A one-dimensional mixture of two Bose gases with contact repulsion

Spinless particles fill an infinite line, with ħ = 1, total density 1 and pair potentials λc δ(x − x′). We bound the ground-state energy per particle, E, at λ = 0.05, 0.1, 1 and 5.

Species | Density | Mass | c with A | c with B
A (boson) | 0.3 | 1 | 3 | 1
B (boson) | 0.7 | 5 | 1 | 2

Bounds on E and e(γ) are rounded outwards (lower ones down, upper ones up). Gaps come from the printed numbers.

A Lieb–Liniger gas of density n, inverse mass μ and coupling g has the energy density μn³e(γ)/2, with γ = g/(μn). Here e rises from γ at weak coupling to π²/3, and is enclosed from its integral equation, at the unrounded γ. The lowest state of any symmetry is bosonic, so this is a lower bound for any set of species that share μ and g. Split H into such pieces, where the μ's of those that hold a species add to at most its 1/mass, and the g's of those that hold a pair to at most its λc. The pieces' energies add to a lower bound.

λ | Piece | n | μ | g | γ | e(γ) ≥ | Energy
0.05 | AB | 1 | 0.12 | 0.05 | 0.417 | 0.3136 | 0.018816
0.05 | A | 0.3 | 0.88 | 0.1 | 0.379 | 0.2890 | 0.003433
0.05 | B | 0.7 | 0.08 | 0.05 | 0.893 | 0.5855 | 0.008033
So E ≥ 0.03028.
0.1 | AB | 1 | 0.12 | 0.1 | 0.833 | 0.5547 | 0.03328
0.1 | A | 0.3 | 0.88 | 0.2 | 0.758 | 0.5143 | 0.00611
0.1 | B | 0.7 | 0.08 | 0.1 | 1.79 | 0.9733 | 0.01335
So E ≥ 0.0527.
1 | AB | 1 | 0.176 | 1 | 5.68 | 1.874 | 0.1649
1 | A | 0.3 | 0.824 | 2 | 8.09 | 2.154 | 0.0240
1 | B | 0.7 | 0.024 | 1 | 59.5 | 3.079 | 0.0127
So E ≥ 0.201.
5 | AB | 1 | 0.2 | 5 | 25.0 | 2.823 | 0.2823
5 | A | 0.3 | 0.8 | 10 | 41.7 | 2.996 | 0.0324
So E ≥ 0.314. Unused coupling: BB 5.

From above, a group of species shares one Lieb–Liniger wavefunction, with μ averaged over its particles and g over its pairs. Groups that overlap are independent, and add the mean field λc n n′ for each two of their species. Separate domains divide the line; n is then the density inside one, and its energy is weighted by its share.

λ | Group | Domain (share) | n | μ | g | γ | e(γ) ≤ | Energy
0.05 | A | 1 (1) | 0.3 | 1 | 0.15 | 0.500 | 0.3660 | 0.004941
0.05 | B | 1 (1) | 0.7 | 0.2 | 0.1 | 0.714 | 0.4908 | 0.016834
Mean field adds 0.010500, so E ≤ 0.03228.
0.1 | A | 1 (1) | 0.3 | 1 | 0.3 | 1.00 | 0.6393 | 0.00863
0.1 | B | 1 (1) | 0.7 | 0.2 | 0.2 | 1.43 | 0.8329 | 0.02857
Mean field adds 0.02100, so E ≤ 0.0582.
1 | A | 1 (1) | 0.3 | 1 | 3 | 10.0 | 2.311 | 0.0312
1 | B | 1 (1) | 0.7 | 0.2 | 2 | 14.3 | 2.544 | 0.0873
Mean field adds 0.2100, so E ≤ 0.329.
5 | A | 1 (0.41) | 30/41 | 1 | 15 | 20.5 | 2.737 | 0.2198
5 | B | 2 (0.59) | 70/59 | 0.2 | 10 | 42.1 | 3.000 | 0.2956
So E ≤ 0.516.

Method | λ = 0.05 | λ = 0.1 | λ = 1 | λ = 5
E ≥, pieces of one species (0.02 s per λ) | 0.02177 | 0.0371 | 0.118 | 0.147
E ≥, pieces of up to two species (0.02 s) | 0.03028 | 0.0527 | 0.201 | 0.314
E ≤, all independent | 0.03228 | 0.0582 | 0.329 | 1.198
E ≤, one group | 0.03455 | 0.0638 | 0.340 | 0.594
E ≤, all apart | 0.04400 | 0.0788 | 0.343 | 0.516
E ≤, best grouping | 0.03228 | 0.0582 | 0.329 | 0.516
best gap/upper bound | 6.2% | 9.5% | 39% | 39%